Anticommuting sets for the transverse-field Ising model on an infinite decorated chain of three sites per cell

Each site has a spin ½ with Pauli matrices X, Y, Z, and a string is a product of these. H is the sum of h over all shifts of the site numbers by multiples of 3. Enclose the ground-state energy per cell, e₀, for
  (a) h = 2Z₁Z₃ + 4Z₂Z₃ + Z₂Z₅ − 3X₁ − 3X₂ − X₃
  (b) h = Z₁Z₃ + Z₂Z₃ + 4Z₂Z₅ − 5X₁ − X₂ − 5X₃
  (c) h = 3Z₁Z₃ + 3Z₂Z₃ + 3Z₂Z₅ − X₁ − X₂ − X₃

Bounds are rounded outwards (lower ones down, upper ones up). Percentages come from the rounded numbers as printed.

(a) Giving each term its own lowest eigenvalue, e₀ ≥ −14. After averaging the state over shifts, a string and its shifts have the same mean. These terms anticommute:
  Z₁Z₃ with X₁, X₃
  Z₂Z₃ with X₂, X₃
  Z₂Z₅ with X₂, X₅
A sum Σ aP of mutually anticommuting strings squares to Σ a², so it is at least −√(Σ a²). Splitting the terms into such groups,
  −3X₁ + 2Z₁Z₃ ≥ −√(9 + 4) = −√13
  −3X₂ + 4Z₂Z₃ ≥ −√(9 + 16) = −5
  −X₃ + Z₂Z₅ ≥ −2 (term by term)
and e₀ ≥ −7 − √13 ≥ −10.6056.

Putting a = ⟨P⟩ gives Σ⟨P⟩² ≤ 1 on any such set. These inequalities can be added with weights, even where the sets overlap. The weighted sets
  5 × {Z₁Z₃, X₁}
  5 × {Z₂Z₃, X₂}
  2 × {Z₂Z₃, X₃}
  2 × {Z₂Z₅, X₂}
add up to 5⟨Z₁Z₃⟩² + 7⟨Z₂Z₃⟩² + 2⟨Z₂Z₅⟩² + 5⟨X₁⟩² + 7⟨X₂⟩² + 2⟨X₃⟩² ≤ 14. By Cauchy–Schwarz, with each squared coupling divided by its coefficient in that sum,
  ⟨h⟩² ≤ 14·(4/5 + 16/7 + 1/2 + 9/5 + 9/7 + 1/2) = 502/5,
so e₀ ≥ −10.0200.

For an upper bound, take these blocks side by side (unnormalized, with Z = 1 on ↑), repeated every six sites:
  |↑↑↑⟩ + |↑↑↓⟩ + 4|↑↓↑⟩ + |↑↓↓⟩ + 2|↓↑↑⟩ + |↓↑↓⟩ + 7|↓↓↑⟩ + |↓↓↓⟩ on sites 1, 2 and 3, with ⟨X₁⟩ = 32/37, ⟨X₂⟩ = 20/37, ⟨Z₂⟩ = ⟨Z₂Z₃⟩ = −30/37, ⟨X₃⟩ = 14/37, ⟨Z₁Z₃⟩ = −18/37
  |↑↑↑⟩ + 7|↑↑↓⟩ + |↑↓↑⟩ + 2|↑↓↓⟩ + |↓↑↑⟩ + 4|↓↑↓⟩ + |↓↓↑⟩ + |↓↓↓⟩ on sites 4, 5 and 6, with ⟨X₄⟩ = 32/37, ⟨X₅⟩ = 20/37, ⟨Z₅⟩ = 30/37, ⟨X₆⟩ = 14/37, ⟨Z₄Z₆⟩ = −18/37, ⟨Z₅Z₆⟩ = −30/37
A term's mean is the product of its parts' means in the blocks. The terms of h and of its shift by 3 give e₀ ≤ [2·(−18/37) + 4·(−30/37) + (−30/37)·(30/37) − 3·(32/37) − 3·(20/37) − 14/37 + 2·(−18/37) + 4·(−30/37) + (30/37)·(−30/37) − 3·(32/37) − 3·(20/37) − 14/37]/2 ≤ −9.4682.

Hence −10.0200 ≤ e₀ ≤ −9.4682, a gap of 5.8% of the trial energy's depth below the spectrum's mean (at 0). A ring of 12 sites gives −9.508 (uncertified).

(b) Term by term, e₀ ≥ −17. Grouping the terms,
  −5X₁ + Z₁Z₃ ≥ −√(25 + 1) = −√26
  −X₂ + 4Z₂Z₅ ≥ −√(1 + 16) = −√17
  −5X₃ + Z₂Z₃ ≥ −√(25 + 1) = −√26
and e₀ ≥ −√17 − 2√26 ≥ −14.3212.

For an upper bound, take these blocks side by side, repeated every six sites:
  |↑⟩ + |↓⟩ on site 1, with ⟨X₁⟩ = 1, ⟨Z₁⟩ = 0
  5|↓↑↑⟩ + 4|↓↓↑⟩ on sites 2, 3 and 5, with ⟨X₂⟩ = ⟨X₅⟩ = 0, ⟨Z₂⟩ = ⟨Z₂Z₅⟩ = −1, ⟨X₃⟩ = 40/41, ⟨Z₃⟩ = 9/41, ⟨Z₅⟩ = 1, ⟨Z₂Z₃⟩ = −9/41
  4|↑↑⟩ + 5|↑↓⟩ + 4|↓↑⟩ + 4|↓↓⟩ on sites 4 and 6, with ⟨X₄⟩ = ⟨X₆⟩ = 72/73, ⟨Z₆⟩ = ⟨Z₄Z₆⟩ = −9/73
The terms of h and of its shift by 3 give e₀ ≤ [−9/41 + 4·(−1) − 5 − 5·(40/41) − 9/73 − 9/73 + 4·(−1) − 5·(72/73) − 5·(72/73)]/2 ≤ −14.1035.

Hence −14.3212 ≤ e₀ ≤ −14.1035, a gap of 1.5% of the trial energy's depth below the spectrum's mean (at 0). A ring of 12 sites gives −14.213.

(c) Term by term, e₀ ≥ −12. Grouping the terms,
  −X₁ + 3Z₁Z₃ ≥ −√(1 + 9) = −√10
  −X₂ + 3Z₂Z₅ ≥ −√(1 + 9) = −√10
  −X₃ + 3Z₂Z₃ ≥ −√(1 + 9) = −√10
and e₀ ≥ −3√10 ≥ −9.4869.

For an upper bound, take these blocks side by side, repeated every six sites:
  |↑↓↑⟩ + 7|↓↓↑⟩ + |↓↓↓⟩ on sites 1, 2 and 3, with ⟨X₁⟩ = ⟨X₃⟩ = 14/51, ⟨X₂⟩ = 0, ⟨Z₂⟩ = −1, ⟨Z₁Z₃⟩ = −47/51, ⟨Z₂Z₃⟩ = −49/51
  |↑↑↑⟩ + 7|↑↑↓⟩ + |↓↑↓⟩ on sites 4, 5 and 6, with ⟨X₄⟩ = ⟨X₆⟩ = 14/51, ⟨X₅⟩ = 0, ⟨Z₅⟩ = 1, ⟨Z₄Z₆⟩ = −47/51, ⟨Z₅Z₆⟩ = −49/51
The terms of h and of its shift by 3 give e₀ ≤ [3·(−47/51) + 3·(−49/51) + 3·(−1) − 14/51 − 14/51 + 3·(−47/51) + 3·(−49/51) + 3·(−1) − 14/51 − 14/51]/2 = −469/51 ≤ −9.1960.

Hence −9.4869 ≤ e₀ ≤ −9.1960, a gap of 3.2% of the trial energy's depth below the spectrum's mean (at 0). A ring of 12 sites gives −9.307.